Bounds on the magnetization curve of the mixed-spin (1/2, 1) Heisenberg antiferromagnet on the simplex-decorated martini lattice, J = (1, 1/4, 1/2, 1/2, 3/4)

Spins 1/2 (A and B sites) and 1 (C sites) sit on the infinite martini lattice with every site replaced by a fully connected group of sites, one for each of its bonds. Its 2D cell has twelve sites (A1 to A3, B1 to B6, C1 to C3), and C2(0,−1) is C2 shifted by (0,−1) cells. Each cell's 18 bonds form five symmetry classes:
class 1, J₁ = 1: A1–B1, A1–B3, A2–B2, A2–B4, A3–B5, A3–B6 (making three-site paths)
class 2, J₂ = 1/4: B1–B3, B2–B4, B5–B6 (making dimers)
class 3, J₃ = 1/2: C1–C2, C1–C3, C2–C3 (making triangles)
class 4, J₄ = 1/2: B1–B2, B3–B5, B4–B6 (making dimers)
class 5, J₅ = 3/4: A1–C2(0,−1), A2–C1, A3–C3(−1,0) (making dimers)
H = Σ J Sᵢ·Sⱼ − h Σ Sᶻᵢ counts each bond once, with ħ = 1. Bound the ground-state energy per site e at every h ≥ 0, and the field h* at which all spins become polarized.

Decimal bounds and ranges are rounded outwards (lower ends down, upper ends up), the cone's coefficient of sin²θ up and its highest h down. Gaps and the trial energy's size come from the rounded bounds.

Let c₁, c₂, c₃, c₄, c₅ be the mean of ⟨S·S⟩ over each class, and m that of ⟨Sᶻ⟩, which by site letter is m = (1/4)m(A) + (1/2)m(B) + (1/4)m(C). Then e = (1/2)c₁ + (1/16)c₂ + (1/8)c₃ + (1/8)c₄ + (3/16)c₅ − hm. A piece with total spin T has Tᶻ ≤ T, so any rising line under its levels, plotted against T, is an operator inequality in Tᶻ. Averaged over the piece's symmetry copies, it holds for these means in any state. S₁, S₂, … are a piece's spins as listed, and a sum of spins shares its letter with its quantum number.

The bond A1–B1 has levels −3/4, 1/4 at T = 0, 1, so c₁ ≥ max[−3/4, m(A) + m(B) − 3/4].
The bond B1–B3 likewise gives c₂ ≥ max[−3/4, 2m(B) − 3/4].
The bond C1–C2 has levels −2, −1, 1 at T = 0, 1, 2, so c₃ ≥ max[−2, 2m(C) − 2, 4m(C) − 3].
The bond B1–B2 likewise gives c₄ ≥ max[−3/4, 2m(B) − 3/4].
The bond A1–C2(0,−1) has levels −1, 1/2 at T = 1/2, 3/2, so c₅ ≥ max[−1, (3/2)m(A) + (3/2)m(C) − 7/4].
(a) On the triangle {A1, B1, B3}, T = S₁+S₂+S₃ gives S₁·S₂ + S₁·S₃ + S₂·S₃ = (1/2)T(T+1) − 9/8. Its lowest level for each T is −3/4, 3/4 at T = 1/2, 3/2, and Tᶻ averages to m(A) + 2m(B). So
  2c₁ + c₂ ≥ max[−3/4, (3/2)m(A) + 3m(B) − 3/2].
(b) On the triangle {C1, C2, C3}, T = S₁+S₂+S₃ gives S₁·S₂ + S₁·S₃ + S₂·S₃ = (1/2)T(T+1) − 3. Its lowest level for each T is −3, −2, 0, 3 at T = 0, 1, 2, 3, and Tᶻ averages to 3m(C). So
  3c₃ ≥ max[−3, 3m(C) − 3, 6m(C) − 4, 9m(C) − 6].
(c) On the three-arm star {A1, B1, B3, C2(0,−1)}, K = S₂+S₃+S₄ and T = S₁+K give S₁·K = (1/2)T(T+1) − (1/2)K(K+1) − 3/8. Its lowest level for each T is −1, −3/2, 1 at T = 1/2, 3/2, 5/2, and Tᶻ averages to m(A) + 2m(B) + m(C). So
  2c₁ + c₅ ≥ max[−3/2, (5/2)m(A) + 5m(B) + (5/2)m(C) − 21/4].

Minimizing e under these, with c₁ ≤ 1/4, c₂ ≤ 1/4, c₃ ≤ 1, c₄ ≤ 1/4, c₅ ≤ 1/2, |m(A)| ≤ 1/2, |m(B)| ≤ 1/2 and |m(C)| ≤ 1, gives a broken line:
h | optimal c₁, c₂, c₃, c₄, c₅ | optimal m(A), m(B), m(C) | e ≥
0 to 4/5 | −1/4, −1/4, −1, −3/4, −1 | 1/2, 0, 0 | −35/64 − (1/8)h
4/5 to 43/40 | −7/20, −1/20, −2/3, −11/20, −4/5 | 3/10, 1/10, 1/3 | −461/960 − (5/24)h
43/40 to 3/2 | −1/4, 1/4, −2/3, −1/12, −1 | 1/6, 1/3, 1/3 | −25/64 − (7/24)h
3/2 to 21/8 | −1/4, 1/4, 0, 1/4, −1 | −1/6, 1/2, 2/3 | −17/64 − (3/8)h
above 21/8 | 1/4, 1/4, 1, 1/4, 1/2 | 1/2, 1/2, 1 | 25/64 − (5/8)h
As e is concave in h, and its slope is at least −5/8, only the corners need proof, each by a positive combination of the inequalities:
  h = 0: e = (1/8)c₄ + (1/16)(2c₁ + c₂) + (1/8)c₃ + (3/16)(2c₁ + c₅) ≥ −3/32 − 3/64 − 1/8 − 9/32 = −35/64
  h = 4/5: e = (1/10)(c₁ − m(A) − m(B)) + (1/8)(c₄ − 2m(B)) + (1/40)(2c₅ − 3m(A) − 3m(C)) + (11/240)(2c₁ + c₂) + (1/120)(4c₁ + 2c₂ − 3m(A) − 6m(B)) + (1/8)(c₃ − m(C)) + (11/80)(2c₁ + c₅) ≥ −3/40 − 3/32 − 7/80 − 11/320 − 1/40 − 1/8 − 33/160 = −207/320
  h = 43/40: e = (1/10)(c₁ − m(A) − m(B)) + (1/8)(c₄ − 2m(B)) + (1/40)(2c₅ − 3m(A) − 3m(C)) + (1/32)(4c₁ + 2c₂ − 3m(A) − 6m(B)) + (9/160)(c₃ − m(C)) + (11/160)(c₃ − 2m(C)) + (11/80)(2c₁ + c₅) ≥ −3/40 − 3/32 − 7/80 − 3/32 − 9/160 − 11/120 − 33/160 = −169/240
  h = 3/2: e = (5/48)(−c₂) + (1/8)(c₄ − 2m(B)) + (1/48)c₅ + (1/24)(2c₅ − 3m(A) − 3m(C)) + (1/12)(4c₁ + 2c₂ − 3m(A) − 6m(B)) + (1/8)(c₃ − 2m(C)) + (1/12)(2c₁ + c₅) ≥ −5/192 − 3/32 − 1/48 − 7/48 − 1/4 − 1/6 − 1/8 = −53/64
  h = 21/8: e = (5/16)(−m(B)) + (3/16)(−c₂) + (1/8)(c₄ − 2m(B)) + (3/32)(2c₅ − 3m(A) − 3m(C)) + (1/8)(4c₁ + 2c₂ − 3m(A) − 6m(B)) + (1/8)(c₃ − 3m(C)) ≥ −5/32 − 3/64 − 3/32 − 21/64 − 3/8 − 1/4 = −5/4

Trial states give upper bounds. In the cone state the spins have azimuth 0° at A1, 120° at A2, 240° at A3, 165° at B1, 315° at B2, 195° at B3, 285° at B4, 45° at B5, 75° at B6, 300° at C1, 180° at C2, 60° at C3 in every cell, and one polar angle θ. So e ≤ −0.2905 sin²θ + (25/64) cos²θ − (5/8)h cos θ, which is least at cos θ ≈ 0.4588 h, up to 1.
State 1 has all spins up: c₁ = 1/4, c₂ = 1/4, c₃ = 1, c₄ = 1/4, c₅ = 1/2 and m = 5/8, so e ≤ 25/64 − (5/8)h.

The pieces are added one at a time below. Gaps are relative to 0.290, the size of the trial energy at h = 0. The last column is what the inequalities allow once e is at most the trial energy, before that is rounded.
h | e ≥ from bonds | with (a) | with (b) | with (c) | e ≤ | gap | m over its saturated value
0 | −0.954 | −0.766 | −0.641 | −0.547 | −0.290 (cone) | 89% | ≤ 0.58
0.5 | −0.954 | −0.797 | −0.672 | −0.610 | −0.326 (cone) | 98% | ≤ 0.70
1 | −0.954 | −0.829 | −0.745 | −0.689 | −0.433 (cone) | 88% | ≤ 0.81
1.5 | −1.016 | −0.954 | −0.870 | −0.829 | −0.613 (cone) | 74% | 0.07 to 0.91
2 | −1.141 | −1.079 | −1.016 | −1.016 | −0.863 (cone) | 53% | 0.28 to 0.99
2.5 | −1.329 | −1.266 | −1.204 | −1.204 | −1.171 (state 1) | 11% | 0.55 to 1.00

Above h = 21/8 the lower bound equals the polarized state's energy, so h* ≤ 21/8. The cone is lower than that state up to h = 2.179. Small tilts εu, with u = −3, 3, 0, 1, −1, 1, −1, 0, 0, −2, 2, 0 on A1, A2, A3, B1, B2, B3, B4, B5, B6, C1, C2, C3, do better. As Σ(uᵢ − uⱼ)² is 64, 0, 24, 6 and 50 by class, they change a cell's energy by ε²/2 times hΣSᵢuᵢ² − ΣJSᵢSⱼ(uᵢ − uⱼ)² = 19h − 95/2, which is negative for h < 5/2. So 2.500 ≤ h* ≤ 2.625.